Particular solutions in a notched hexagon

The vertices are A(0, 0), B(3, 0), C(2, 1), D(5, 1), E(4, 3) and F(1, 2), anticlockwise. Enclose the lowest eigenvalues of the continuum −∇² with hard walls.

Bounds are rounded outwards (lower ones down, upper ones up), and the relative error ε is rounded up.

In polar coordinates about a corner, with θ = 0 on the next side and continuous across the polygon, write [ν] = J_ν(2.15r) sin νθ. If ν is a multiple of 180°/angle, this vanishes on both adjacent sides. The sum u of the terms below solves −∇²u = 2.15²u exactly, and is fitted to be small on the walls. Every fit starts from an accurate finite-element estimate of the level.

corner | angle | terms | r, θ at (3.2, 1.8) | value there
A | 63.43° | 0.85[2.838] | 3.672, 29.4° | −0.2476
B | 45° | 0.91[4] | 1.811, −51.3° | 0.1033
C | 315° | 0.7[4/7] + 0.65[8/7] + 0.72[12/7] + 0.49[16/7] + 0.12[20/7] + 0.64[24/7] − 0.65[4] − 0.23[32/7] | 1.442, 33.7° | 0.7806
D | 63.43° | −0.59[2.838] | 1.970, 39.5° | −0.2385
E | 98.13° | 2.33[1.834] + 0.69[3.669] | 1.442, 37.9° | 1.1573
F | 135° | −0.27[4/3] + 0.33[8/3] − 1.28[4] | 2.209, 111.4° | −0.5564

side | u at its midpoint, corner by corner | proved bound on its size along the side
AB | 0.1784 − 0.1233 − 0.0463 + 0.0081 = 0.0169 | 0.019
BC | 0.0957 + 0.0664 − 0.6106 + 0.4403 = −0.0082 | 0.016
CD | −0.178 + 0.056 + 0.254 − 0.104 = 0.028 | 0.032
DE | 0.1657 + 0.1954 − 0.4115 + 0.0522 = 0.0018 | 0.018
EF | −0.194 − 0.257 + 0.402 + 0.016 = −0.033 | 0.041
FA | 0.345 − 0.333 − 0.024 = −0.012 | 0.041

On the disc of radius 0.8 about (3.2, 1.8), the angular mean of u is 0.999 J₀(2.15r), whose square integrates to 0.999²π×0.8²(J₀² + J₁²), with J₀ = 0.386 and J₁ = 0.579 at the rim. So ‖u‖ ≥ 0.985. Then ε = (wall maximum)√area/‖u‖ ≤ 0.041√8/0.985 ≤ 0.12, and Moler–Payne puts a level between 2.15²/(1 ± ε), in [4.12, 5.26]. It is λ₁, since finite elements prove λ₂ ≥ 5.66. Longer sums, with the wavenumber refitted, give:

terms | relative error ε | lower | upper | time
24 | 0.038 | 4.43 | 4.79 | 0.4 s
32 | 0.0021 | 4.595 | 4.616 | 0.5 s
40 | 0.00041 | 4.6037 | 4.6076 | 0.6 s
48 | 0.00018 | 4.6048 | 4.6065 | 0.6 s

With one corner left out and all 40 terms placed at the others, ε is 0.53 without C (ν = 4/7), 0.027 without F (ν = 4/3), 0.0043 without E (ν = 1.834), 0.00049 without D (ν = 2.838), 0.00035 without B (ν = 4) and 0.00027 without A (ν = 2.838).

Higher levels are enclosed in the same way, and numbered by finite-element bounds on their neighbours.

level | the one before ≤ | the next ≥ | ε, 48 terms | enclosure
2 | 4.61 | 8.21 | 0.00021 | 5.7965 to 5.7990
3 | 5.80 | 11.3 | 3.9×10⁻⁵ | 8.32046 to 8.32112
4 | 8.33 | 14.0 | 0.00054 | 11.516 to 11.529